A particle in a dodecomino with two partitions

· · · A · ·
B C D E F G
H I J K L ·

A to L are unit squares. Walls of zero thickness stand between D and J and between E and F. Bound the lowest eigenvalue λ of the continuum −∇² in the lettered region, with ψ = 0 on its walls. How much does λ rise when one square is removed?

Bounds, including those on each rise, are rounded outwards (lower ones down, upper ones up). Gaps and rises come from the printed bounds.

Enlarging the region lowers λ, so the enclosing 6×3 box gives λ ≥ π²(1/36 + 1/9) ≥ 1.370. Rounding it into a disc of the same area 12 also lowers it (Faber–Krahn), so λ ≥ 2.4048²π/12 ≥ 1.514. Along a wall-to-wall chord of length ℓ, the kinetic energy is at least π²/ℓ² per unit probability. Summed over the axis-parallel chords through a point, 1/ℓ² is 1/25 + 1/9 = 34/225 in K; 1/16 + 1/9 = 25/144 in E; 1/25 + 1/4 = 29/100 in H, I and L; 1/16 + 1/4 = 5/16 in B and C; 1/4 + 1/4 = 1/2 in F; 1/25 + 1 = 26/25 in J; and no less in A, D and G. So λ ≥ 34π²/225 ≥ 1.491.

The inscribed 2×2 rectangle BCHI gives λ ≤ π²/2 ≤ 4.935. A better trial state mixes the normalized ground states of three rectangles, each extended by zero: u₁ on BCHI (2×2, level 4.935), u₂ on HIJKL (5×1, level 10.27) and u₃ on BCDE (4×1, level 10.49). Where they overlap, (∫uᵢuⱼ, ∫∇uᵢ·∇uⱼ) is (0.273, 0.784) for u₁u₂; (0.360, 1.12) for u₁u₃. These are rounded to the safe side, and ψ = 10u₁ + u₂ + u₃ has ∫ψ² ≥ 114.66 and ∫|∇ψ|² ≤ 552.34, so λ ≤ 4.818.

Hersch's method gives each shared edge its own number p, and adds p∫ψ² over that edge to the energy on one side and −p∫ψ² on the other, which changes nothing in total. Each square then separates into intervals with these Robin coefficients at their ends (∞ at walls), and λ is at least the lowest square's level. The table gives each interval's two coefficients and its ground state, with rounded constants and coordinates measured within the square, and adds up the exact levels, each rounded down.

square | x ends: ground state | y ends: ground state | level ≥
A | (∞, ∞): sin(πx) | (−2.4, ∞): sinh(2.36(1−y)) | 9.86 − 5.56 = 4.30
B | (∞, −0.3): sin(1.35x) | (0, ∞): cos(πy/2) | 1.82 + 2.46 = 4.28
C | (0.3, 2.3): sin(1.29(1−x) + 0.51) | (0, ∞): cos(πy/2) | 1.66 + 2.46 = 4.12
D | (−2.3, −0.6): cosh(2.37(1−x) − 0.26) | (∞, ∞): sin(πy) | −5.62 + 9.86 = 4.24
E | (0.6, ∞): sin(1.88(1−x)) | (−0.4, 2.4): sin(0.783(1−y) + 0.32) | 3.53 + 0.61 = 4.14
F | (∞, 2.4): sin(2.36x) | (−1.4, ∞): sinh(1.14(1−y)) | 5.58 − 1.31 = 4.27
G | (−2.4, ∞): sinh(2.36(1−x)) | (∞, ∞): sin(πy) | −5.56 + 9.86 = 4.30
H | (∞, −0.3): sin(1.35x) | (∞, 0): sin(πy/2) | 1.82 + 2.46 = 4.28
I | (0.3, 2.3): sin(1.29(1−x) + 0.51) | (∞, 0): sin(πy/2) | 1.66 + 2.46 = 4.12
J | (−2.3, −0.2): cosh(2.35(1−x) − 0.085) | (∞, ∞): sin(πy) | −5.53 + 9.86 = 4.33
K | (0.2, 1.1): cos(1.02x − 0.19) | (∞, 0.4): sin(1.79y) | 1.03 + 3.20 = 4.23
L | (−1.1, ∞): sinh(0.553(1−x)) | (∞, 1.4): sin(2.15y) | −0.31 + 4.61 = 4.30

Hence λ ≥ 4.12, set by C and I. Subdividing tightens this. Each row below uses the optimal p on its grid for the lower bound, and Rayleigh–Ritz with piecewise biquadratic functions for the upper one. Graded parts grow as 1:3:5:… from both ends.

parts per side | numbers p | functions | lower | upper | gap/upper | time
1 | 13 | 26 | 4.19 | 4.56 | 8.1% | 6 ms
2 equal | 74 | 148 | 4.24 | 4.48 | 5.4% | 20 ms
4 equal | 340 | 680 | 4.31 | 4.45 | 3.1% | 50 ms
8 equal | 1448 | 2896 | 4.359 | 4.428 | 1.6% | 0.2 s
8 graded | 1448 | 2896 | 4.389 | 4.418 | 0.66% | 0.2 s
16 graded | 5968 | 11936 | 4.4052 | 4.4142 | 0.20% | 0.7 s

The certificate's 4.12 closes 90% of the gap between Faber–Krahn's 1.514 and the upper bound 4.4142.

Removing a square can only raise λ. The same method encloses the new level, here for six of the squares, favouring the well-occupied ones, beside the (uncertified) probability that each held before. Rises are measured from [4.4052, 4.4142].

removed | probability | lower | upper | rise
A | <0.1% | 4.401 | 4.416 | at most 0.25%
B | 19% | 6.520 | 6.593 | 47% to 50%
C | 30% | 6.597 | 6.671 | 49% to 52%
D | 1.2% | 4.694 | 4.699 | 6.3% to 6.7%
E, which cuts off A | <0.1% | 4.405 | 4.420 | at most 0.34%
I | 30% | 6.592 | 6.666 | 49% to 52%